⁹⁷Ag in the f5/2–p3/2–p1/2–g9/2 shell model with a Gaussian force, spin 3/2

⁹⁷Ag is modelled as 19 protons outside an inert ⁷⁸Ni core, in the finite basis of the orbits 0f5/2, 1p3/2, 1p1/2 and 0g9/2 at ε = 0, 1.1, 2.5 and 4 MeV. They interact only through the force v exp(−r₁₂²/b²), for oscillator orbitals of length b, with v = −24 MeV in spin singlets and 0 MeV in triplets. Bound E, the lowest of the 20 levels with spin I = 3/2 and either parity.

After allowing for any numerical error, bounds are rounded outwards (lower ones down, upper ones up). Gaps come from the printed numbers.

Some diagonal elements of the interaction V, in MeV:
p3/2–p3/2, J = 0, 2: −1.47, −0.47
p3/2–p1/2, J = 1, 2: 0, −0.94
p3/2–g9/2, J = 3…6: −0.77, −0.12, −0.30, 0
p1/2–p1/2, J = 0: −0.74
p1/2–g9/2, J = 4, 5: −0.04, −0.45
g9/2–g9/2, J = 0, 2, 4, 6, 8: −1.33, −0.65, −0.33, −0.20, −0.15
Between J = 0 pairs in f5/2, p3/2, p1/2, g9/2, V ≈ [−1.19, −0.46, −0.32, −1.11; −0.46, −1.47, −1.04, −0.55; −0.32, −1.04, −0.74, −0.39; −1.11, −0.55, −0.39, −1.33].

Average over all determinants of (f5/2)⁶ (p3/2)⁴ (p1/2)² (g9/2)⁷. Pair counts times means of the unrounded V are 15·(−0.3604) for f5/2–f5/2, 24·(−0.3098) for f5/2–p3/2, 12·(−0.2842) for f5/2–p1/2, 42·(−0.3662) for f5/2–g9/2, 6·(−0.6356) for p3/2–p3/2, 8·(−0.5847) for p3/2–p1/2, 28·(−0.2438) for p3/2–g9/2, 1·(−0.7375) for p1/2–p1/2, 14·(−0.2663) for p1/2–g9/2 and 21·(−0.2813) for g9/2–g9/2. With Σε = 37.4, this centroid, taken without regard to spin, is −19.92.

H is the sum over 171 pairs of V + (ε₁ + ε₂)/18, whose lowest eigenvalues are at least −2.969 (J = 0⁺), −1.626 (J = 2⁺), −1.243 (J = 0⁺) and −0.916 (J = 7⁻). So E ≥ 171·(−2.969) ≥ −507.70. By Sasaki's bound one pair state holds at most (19 − 1)/2 = 9 pairs, so filling the multiplets gives E ≥ 9·(−2.969) + 45·(−1.626) + 9·(−1.243) + 108·(−0.916) ≥ −210.01.

Minimizing ⟨H⟩ over two-body density matrices that obey necessary conditions gives a lower bound. Coupled to good angular momentum, the matrix has 65 entries, with ⟨I²⟩ = 15/4 (which fixes the spin only on average). D, Q and G require ⟨O†O⟩ ≥ 0 for O = aa, a†a† and a†a, and T1 and T2 require ⟨O†O + OO†⟩ ≥ 0 for a†a†a† and a†a†a, in blocks labelled by the rank and parity of O. Where a row's optimum clearly violates a block not yet imposed, one is named.
conditions | blocks, largest size | E ≥ | gap | violated eigenvalue | time
D | 13, 6 | −380.91 | 11386% | G(1⁺): −31 | 30 ms
DQ | 26, 6 | −22.72 | 87% | G(3⁺): −0.17 | 50 ms
DG | 29, 9 | −21.83 | 59% | Q(6⁺): −0.098 | 90 ms
DQG | 42, 9 | −21.58 | 51% | T2(3/2⁺): −0.018 | 0.1 s
+T1 | 63, 16 | −21.58 | 51% | T2(3/2⁺): −0.018 | 0.2 s
+T2 | 88, 50 | −21.55 | 50% | – | 1 s
From above, diagonalization in the better parity sector (74 states, 90 ms) gives −19.97. So −21.55 ≤ E ≤ −19.97 MeV, with the lower bound from the +T2 row, whose own certificate isn't printed. Gaps to that upper bound are shares of 3.17 MeV, the depth of V's lowest eigenvalue.

In the trial state, the DQG certificate's squares make up its gap of 1.61 MeV (G 99%, Q 1%). Of its 16 G blocks, these matter most. Listed, from unrounded values, are the lowest eigenvalue at the DQ optimum, the MeV lost if the block is dropped, its squares' value in the trial state, and the main transitions in its leading square.
block | eigenvalue | loss | value | transitions
(3⁺) | −0.17 | 0.040 | 0.95 | 27% f5/2→f5/2, 25% p1/2→f5/2, 15% g9/2→g9/2
(2⁻) | −0.02 | 0.025 | 0.07 | 98% g9/2→f5/2
(1⁺) | −0.04 | 0.022 | 0.004 | 27% f5/2→p3/2, 24% p3/2→f5/2, 24% f5/2→f5/2
(4⁻) | −0.05 | 0.010 | 0.06 | 39% g9/2→p1/2, 32% g9/2→f5/2, 27% g9/2→p3/2

The orbits' occupations (uncertified), and the number of pairs in the fullest J = 0 state:
optimum | f5/2 | p3/2 | p1/2 | g9/2 | pairs
DQ | 5.90 | 3.91 | 1.92 | 7.27 | 2.53
DQG | 5.96 | 3.98 | 1.98 | 7.08 | 1.77
+T1 | 5.96 | 3.98 | 1.98 | 7.08 | 1.77
+T2 | 5.96 | 3.98 | 1.98 | 7.08 | 1.76
diagonalization | 6.00 | 4.00 | 2.00 | 7.00 | 1.00

With ⟨H⟩ ≤ −19.97 added, the last rung proves that the lowest state has, on average, 5.45 to 6.00 nucleons in f5/2, 3.42 to 4.00 in p3/2, 1.28 to 2.00 in p1/2 and 6.99 to 7.91 in g9/2.